Vibrational levels v = 0 to 7 of ¹³⁹La³⁵Cl

The ¹Σ⁺ state of ¹³⁹La³⁵Cl, not rotating, is modelled in cm⁻¹ on the whole line by

H = −1.02 d²/dx² + V, V = 28600y² + 1000y³ + 2000y⁴ + 1500y⁵ + 1200y⁶, y = 1 − e⁻ˣ < 1.

Here x = 1.3(r − 2.545) for a bond length r in Å, and the reduced mass 27.936 u gives the kinetic coefficient K = 1.02. V was fitted to CCSD(T)/def2-TZVPP energies from 2.32 to 2.87 Å (rms error 0.2 cm⁻¹ about its unrounded minimum) and made to keep a single well outside that range; the rounded numbers define H.

Enclose the eigenvalues E₀ < … < E₇. Could a single Morse curve have these 8 levels? All claims are about this model, not about experiment.

Bounds, including derived ones and any figure marked "at least", are rounded outwards (lower ones down, upper ones up). Unless stated otherwise, widths and differences come from the printed numbers.

A lower bound on E₇ from a trial function needs one on E₈ first. The Morse curve M = 28650(y + 0.0012)² − 8 lies under V, since V − M ≈ 7.959 − 68.76y − 50y² + 1000y³ + 2000y⁴ + 1500y⁵ + 1200y⁶ is never negative for y ≤ 1 (Sturm's theorem). Its levels, 342.305(v + ½) − 1.02(v + ½)² − 8, are lower bounds by the min–max principle: E₀ ≥ 162.8, E₁ ≥ 503.1, E₂ ≥ 841.3, E₃ ≥ 1177.5, E₄ ≥ 1511.7, E₅ ≥ 1843.8, E₆ ≥ 2173.8, E₇ ≥ 2501.9 and E₈ ≥ 2827.8.

As trial functions take φ_v = exp(−(167.67 − v)x − 168e⁻ˣ) L_v^(335.34 − 2v)(336e⁻ˣ), with L a Laguerre polynomial. They are the eigenfunctions of a Morse curve close to 28788(y + 0.00101)², and their mean energies ε and variances σ² are rational. Kato's inequalities, ε − σ²/(β − ε) ≤ E_v ≤ ε + σ²/(ε − α) for E_(v−1) ≤ α < ε < β ≤ E_(v+1), pass each level's best bound so far to its neighbour. Going down, the first step is 2513.9205 − 46.228/(2827.8 − 2513.9205) for E₇. Going up from E₀ ≤ 170.627, the first step is 510.4895 + 18.58/339.8625 for E₁.

v | ε | σ² | lower | upper
0 | 170.6269 | 7.762 | 170.604 | 170.627
1 | 510.4895 | 18.58 | 510.434 | 510.545
2 | 848.6397 | 21.75 | 848.575 | 848.705
3 | 1185.0837 | 19.96 | 1185.024 | 1185.144
4 | 1519.8279 | 16.74 | 1519.777 | 1519.878
5 | 1852.8781 | 16.43 | 1852.828 | 1852.928
6 | 2184.2404 | 24.25 | 2184.166 | 2184.314
7 | 2513.9205 | 46.228 | 2513.773 | 2514.061

Lehmann's method uses all functions at once: if (H − λ)(H − 2827.8) is negative on a j-dimensional space, at least j levels lie between λ and 2827.8, and as at most 8 lie below that, E_(8−j) > λ. Take exp(−(160.67 + k)x − 168e⁻ˣ) for k = 0, …, N − 1, which span φ₀ to φ₇ at N = 8. With Ritz values from above, the widths for some of the levels, in parts per million of the fundamental (339.9 cm⁻¹), are as follows. The first row is the table above, and the others are taken before rounding. Only the first row's time includes optimizing the exponents.

functions | E₀ | E₁ | E₃ | E₅ | E₆ | E₇ | time
one each | 68 | 330 | 350 | 290 | 440 | 850 | 800 ms
N = 8 | <0.001 | <0.001 | <0.001 | 35 | 82 | 340 | 10 ms
N = 12 | <0.001 | <0.001 | <0.001 | <0.001 | 0.0060 | 3.4 | 10 ms
N = 16 | <0.001 | <0.001 | <0.001 | <0.001 | <0.001 | <0.001 | 20 ms

For v = 2, 3 and 4, ε is provably below E_v (by up to 0.0055), so the mean alone would have been a false upper bound. The best of these enclosures for ¹³⁹La³⁵Cl, rounded outwards, are:

v | E_v | E_v − 2E_(v−1) + E_(v−2)
0 | [170.60479, 170.60480] | –
1 | [510.48027, 510.48028] | –
2 | [848.64003, 848.64004] | [−1.71574, −1.71570]
3 | [1185.08916, 1185.08917] | [−1.71065, −1.71061]
4 | [1519.83254, 1519.83255] | [−1.70577, −1.70573]
5 | [1852.87487, 1852.87488] | [−1.70107, −1.70103]
6 | [2184.22068, 2184.22069] | [−1.69654, −1.69650]
7 | [2513.87430, 2513.87431] | [−1.69221, −1.69217]

A Morse spectrum has equal second differences, so these levels are not one. Extrapolating it from the lowest three gives 21E₂ − 35E₁ + 15E₀ for v = 7. That lies in [2513.70268, 2513.70339], and is too low by at least 0.17 cm⁻¹.

Gaps and ratios use the printed bounds unless stated. Intermediate decimals and uncertified values are each rounded from full precision.